Umbrella motion of 2-naphthylamine

Let x measure the pyramidal distortion at N in 2-naphthylamine (SMILES Nc1ccc2ccccc2c1), as mass-weighted distance from planarity along a relaxed path, in units of 0.62 √u Å. In cm⁻¹, on the whole line,

H = −43.9 d²/dx² + V, V = −1346x² + 876.4x⁴.

V was fitted to MP2/def2-TZVP energies for |x| ≤ 1.0 (rms error 5 cm⁻¹); the rounded numbers define H. Bound the lowest even and odd levels, E₀ and E₁, and their difference δ. All claims are about this model, not about experiment.

Bounds, including derived ones and any figure marked "at most", are rounded outwards (lower ones down, upper ones up). Widths, ratios and the percentage come from the printed numbers.

V has minima of −516.8 at x = ±0.876, with harmonic quantum 687.5. A tangent to V as a function of x² is an oscillator that lies under it:

V ≈ −530.5 + 17.6784x² + 876.4(x² − 0.778)².

Dropping the last term gives E₀ ≥ −503, from −530.5 + √(43.9·17.6784). That falls short of the best upper bound below by 95% of the zero-point energy, 284.7. The tangent at x² = 0.85 gives E₁ ≥ −395, from −633.2 + 3√(43.9·143.88).

Bazley and Fox keep part of what was dropped: R² ≥ RPR for any projector P. For that take

V = −10735.9 + 4788.8x² + 876.4(x² − 3.5)².

Its oscillator has states |n⟩ at −10735.9 + 458.507(2n + 1), and R = x² − 3.5 has ⟨n|R|n⟩ = 0.04787(2n + 1) − 3.5 and ⟨n + 2|R|n⟩ = 0.04787√((n + 1)(n + 2)). The rest of V is 876.4R². With P on the first N states of a given parity, only finitely many levels move. For N = 1, R|0⟩ = −3.452|0⟩ + 0.0677|2⟩, so the even block is

[166.8, −204.8; −204.8, −8439.3],

with lowest eigenvalue at least −8445; the first unmoved even level is −6609. The smaller of the two bounds E₀, and is still below the tangent bound. Upper ends in the table are Ritz values in the same N + 1 states.

N | E₀ | E₁ | δ | width/final δ | time
1 | [−8445, −4] | [−7530, 140] | [−7526, 8585] | 340 | 8 ms
2 | [−6616, −109] | [−5703, −48] | [−5594, 6568] | 260 | 8 ms
4 | [−2982, −218] | [−2083, −176] | [−1865, 2806] | 99 | 9 ms
6 | [−232.65, −231.96] | [−184.945, −184.872] | [47.01, 47.78] | 0.016 | 8 ms
8 | [−232.094, −232.082] | [−184.9033, −184.8991] | [47.178, 47.195] | 0.00036 | 10 ms
10 | [−232.083199, −232.083187] | [−184.899370, −184.899354] | [47.183817, 47.183845] | 5.9×10⁻⁷ | 10 ms

The two brackets separate at N = 6. At N = 4 the lower bound on E₀ is off by at most 2800 and the upper one by at most 15. The last row also gives E₂ in [204.63059, 204.63063] and E₃ in [510.19703, 510.19720]. Since E₀ < V(0) = 0, the ground state of 2-naphthylamine dips at planarity; the higher eigenvalues of the last row's matrices show that exactly 2 levels lie below the barrier. E₃ − E₂ is 6.5 times δ. The semiclassical estimate 687.5·exp(−1.158)/√(eπ) = 73.9, with the barrier integral at the harmonic level, is 1.57 times δ.

With the same V and other masses, and R chosen afresh for each:

change | kinetic coefficient | N | E₀ | δ | lower end/47.183817
D for H on N | 24.7 | 10 | [−284.520, −284.519] | [12.222, 12.223] | 0.259
T for H on N | 17.8 | 10 | [−313.767, −313.766] | [4.5819, 4.5821] | 0.0971

Gaps and ratios use the printed bounds unless stated. Intermediate decimals and uncertified values are each rounded from full precision. The final bounds are the row N = 10, and the worked block is the row N = 1.